Entropy of the hard-core lattice gas on the diamond lattice

The infinite diamond lattice has sites A and B in each cell (x,y,z). The bonds are A–B, A–B(−1,0,0), A–B(0,−1,0), A–B(0,0,−1) and their translates, where a bare letter means cell 0. Each site holds n = 0 or 1 particles. The Boltzmann weight has a factor (1 − nᵢnⱼ) for each bond. Z sums these weights on a box of N sites with free boundaries. Bound p = lim (ln Z)/N, the entropy per site.

Bounds are rounded outwards (lower ones down, upper ones up), and the gaps between them come from the printed numbers.

Give the states 0, 1 independent probabilities (1, 0) on A; (1/2, 1/2) on B, which breaks no exclusion. No state has an entropy above p, so p ≥ 0.3465.

Order the sites by z, then y, then x, then letter, and write the weight as a product of one factor W per site, which depends on that site and on a few earlier ones, its shield. Summing over the last site turns its W into a number R(shield), and so on backwards, so each site multiplies Z by between min R and max R. Moving a positive factor from some sites in one W to their translates in another leaves p unchanged, and can make R more even. Each site is numbered 0, and its shield 1, 2, … is the first k of its list, but always includes those before the semicolon, with which it interacts.
A: B(−1,0,0), B(0,−1,0), B(0,0,−1); B(1,−1,0), B(0,1,−1), B(1,0,−1), B(1,1,−1), B(2,−1,0), B(0,2,−1), B(−1,2,−1), B(−1,1,−1)
B: A; B(1,−1,0), B(0,1,−1), B(1,0,−1), B(−1,0,0), B(1,1,−1), B(2,−1,0), B(0,2,−1), B(0,−1,0), B(−1,2,−1), B(−1,1,−1)
States that break an exclusion within the shield cannot occur, and are left out.

With nothing moved, only the sites that interact with site 0 matter.
A: W = (1 − n₀n₁)(1 − n₀n₂)(1 − n₀n₃), so R(000) = 2, and otherwise R = 1.
B: W = (1 − n₀n₁), so R(0) = 2, R(1) = 1.
Hence 1 × 1 ≤ e^(2p) ≤ 2 × 2, and 0.000 ≤ p ≤ 0.694.

At k = 1, move factors from 1 of A to 0 of B; 2 of A to 0 of B; 3 of A to 0 of B and 1 of B to 0 of A.
A: W = (1 − n₀n₁)(1 − n₀n₂)(1 − n₀n₃) · (20/17)^(n₁ + n₂ + n₃) · (8/13)^n₀, so R(000) = 1 + 0.615 = 1.615, R(001) = R(010) = R(100) = 1.176, R(011) = R(101) = R(110) = 1.384, R(111) = 1.628.
B: W = (1 − n₀n₁) · (17/20)^(3n₀) · (13/8)^n₁, so R(0) = 1 + 0.614 = 1.614, R(1) = 1.625.
Hence, rounding outwards, 1.176 × 1.614 ≤ e^(2p) ≤ 1.629 × 1.625, and 0.320 ≤ p ≤ 0.487.

Next, arbitrary moved factors are optimized for each side separately, the lower one by a local search. The upper bound is then the Markov entropy decomposition, which replaces the entropy per site by that of a site given its shield. Gaps are relative to Δ ≈ 0.403, the midpoint of the best bounds.
k | shield states | p ≥ | p ≤ | gap/Δ | time
1 | 10 | 0.346 | 0.482 | 34% | 0.2 s
2 | 12 | 0.383 | 0.441 | 14% | 0.2 s
3 | 16 | 0.383 | 0.441 | 14% | 0.2 s
4 | 32 | 0.386 | 0.415 | 7.2% | 0.2 s
5 | 56 | 0.390 | 0.415 | 6.2% | 0.3 s
7 | 224 | 0.397 | 0.414 | 4.2% | 0.5 s
9 | 832 | 0.399 | 0.410 | 2.7% | 1 s
11 | 3,328 | 0.4003 | 0.4066 | 1.6% | 22 s

Adding B(1,−1,0) for B at k = 2 divides the gap by 2.3, while adding B(0,1,−1) for B at k = 3 doesn't change it to the digits shown. The table's lower bounds first beat the product state's at k = 2. The Bethe approximation, 0.4012, is not excluded by the bounds. At k = 7, the upper bound is 0.694 with nothing moved, 0.482 with one-site factors, 0.434 with pairs and 0.414 with triples, as with all factors.

The local distribution that attains the k = 11 upper bound has, uncertified, ⟨nᵢ⟩ = 0.227, against 0.250 in the product state. With an added weight w^(nᵢ) for each site, the bounds on p are these.
w | product state ≥ | k = 7 ≥ | k = 7 ≤
4/5 | 0.293 | 0.352 | 0.364
7/8 | 0.314 | 0.369 | 0.383
10/11 | 0.323 | 0.377 | 0.392
1 | 0.346 | 0.397 | 0.414
11/10 | 0.370 | 0.417 | 0.437
8/7 | 0.380 | 0.426 | 0.446
5/4 | 0.405 | 0.446 | 0.469